Torsional levels of glycolonitrile

Let φ be the C–C–O–H dihedral angle of glycolonitrile (SMILES N#CCO). In cm⁻¹, on 2π-periodic functions,

H = −(d/dφ)F(d/dφ) + V, F = 22 + 0.9 cos φ,
V = 393 − 252 cos φ + 130 cos 2φ + 196 cos 3φ + 10 cos 4φ.

V was fitted to MP2/def2-TZVPP energies along a relaxed scan (rms error 1 cm⁻¹), and F to the inverse reduced moment of inertia; the rounded numbers define H. Let E₀ < E₁ < … be the levels whose states are even in φ. Bound the ground level E₀ and the spacings above it, and find what they prove about the shape of glycolonitrile. All claims are about this model, not about experiment.

Bounds, including derived ones, the tabulated min U and any figure marked "at least", are rounded outwards (lower ones down, upper ones up). Percentages come from the printed numbers.

Between 0° and 180°, V peaks at 0° (477.0) and 136° (700.0). The well at 59° has V = 0.83 and V″ = 2227.0, so its harmonic quantum is √(2·22.460·2227.0) = 316.29 and its harmonic ground level 158.98. The well at 180° has V = 589.00 and V″ = 832.00, so its harmonic quantum is √(2·21.100·832.00) = 187.38 and its harmonic ground level 682.69.

For any S(φ), Barta's inequality with exp S gives E₀ ≥ min U, where U = V − (FS′)′ − FS′². A cosine series S makes U a polynomial in cos φ, whose minimum is checked by Sturm's theorem.

S = 3.16 cos φ − 1.39 cos 2φ gives U ≈ 202.1 + 3.8 cos φ + 120.4 cos 2φ + 3.0 cos 3φ + 91.1 cos 4φ + 1.7 cos 5φ, with the minima 90.6 at 55° and 91.7 at 125°.

S = 1.41 cos φ − 0.573 cos 2φ − 0.46 cos 3φ gives a U with the minima 126.8 at 47°, 127.1 at 78° and 598 at 180°.

S = 2.914 cos φ − 1.568 cos 2φ − 0.07 cos 3φ − 0.12 cos 4φ gives a U with the minima 133.1 at 44°, 133.2 at 75° and 134.5 at 140°.

cosines in S | best min U found | distance to the upper bound 144.822147, relative to the zero-point energy 144 | time
1 | 0.8 | 100% | 60 ms
2 | 90.5 | 38% | 100 ms
3 | 126.8 | 13% | 100 ms
4 | 133.1 | 8.1% | 200 ms
6 | 140.4 | 3.1% | 300 ms
8 | 142.8 | 1.4% | 400 ms
12 | 144.26 | 0.39% | 800 ms

Excited levels need another argument. Keep cos mφ for m ≤ M. Within the omitted waves H ≥ 21.1m², and only the first 4 of them couple back, so a finite matrix bounds every level from below. That floor passes E₃ only from m ≈ √(662.3/21.1) = 5.6. The upper ends are Ritz values, and the results after this table use M = 16. Rows that would repeat the one above are left out.

M | E₀ | E₃ | time
6 | [144.67, 145.13] | [661.0, 663.7] | 6 ms
8 | [144.814, 144.850] | [662.323, 662.366] | 8 ms
10 | [144.82211, 144.82232] | [662.3334, 662.3348] | 9 ms
12 | [144.822146, 144.822149] | [662.333747, 662.333789] | 10 ms
14 | [144.822146, 144.822147] | [662.333754, 662.333755] | 10 ms

In this table Barta's bound with 4 cosines is passed at M = 6. The lowest harmonic level, 158.98, is too high by at least 14.

With E₁ in [388.1298, 388.1299], the spacing E₁ − E₀ is 243.30 to 243.31. The same truncation works in the other sector, where the bounds are subtracted before rounding. Among sin mφ, the lowest level is 2.6151 to 2.6152 above E₀. E₀ is about 332.2 below the lowest peak, at 0°.

Which levels belong to the well at 180°? A Ritz vector's residual, over the certified distance to the neighbouring levels, bounds the error in any probability (Davis–Kahan), here by 3×10⁻⁵. The weights from 136° to 180°, with its symmetric images, are:

level | energy | weight
E₀ | [144.822146, 144.822147] | ≤ 0.001
E₁ | [388.1298, 388.1299] | ≤ 0.001
E₂ | [572.7150, 572.7151] | [0.026, 0.027]
E₃ | [662.333754, 662.333755] | [0.857, 0.858]

So E₃ is the first of these levels to lie mostly in that range, and it is below the well's rim, 700.0. That conformer of glycolonitrile is 517.51 to 517.52 cm⁻¹ above the ground level. Against the well at 59°, the minima alone would say 588.17, and the harmonic levels 523.71.

Gaps and ratios use the printed bounds unless stated. Intermediate decimals and uncertified values are each rounded from full precision, but the harmonic levels and the differences between wells use the printed ones.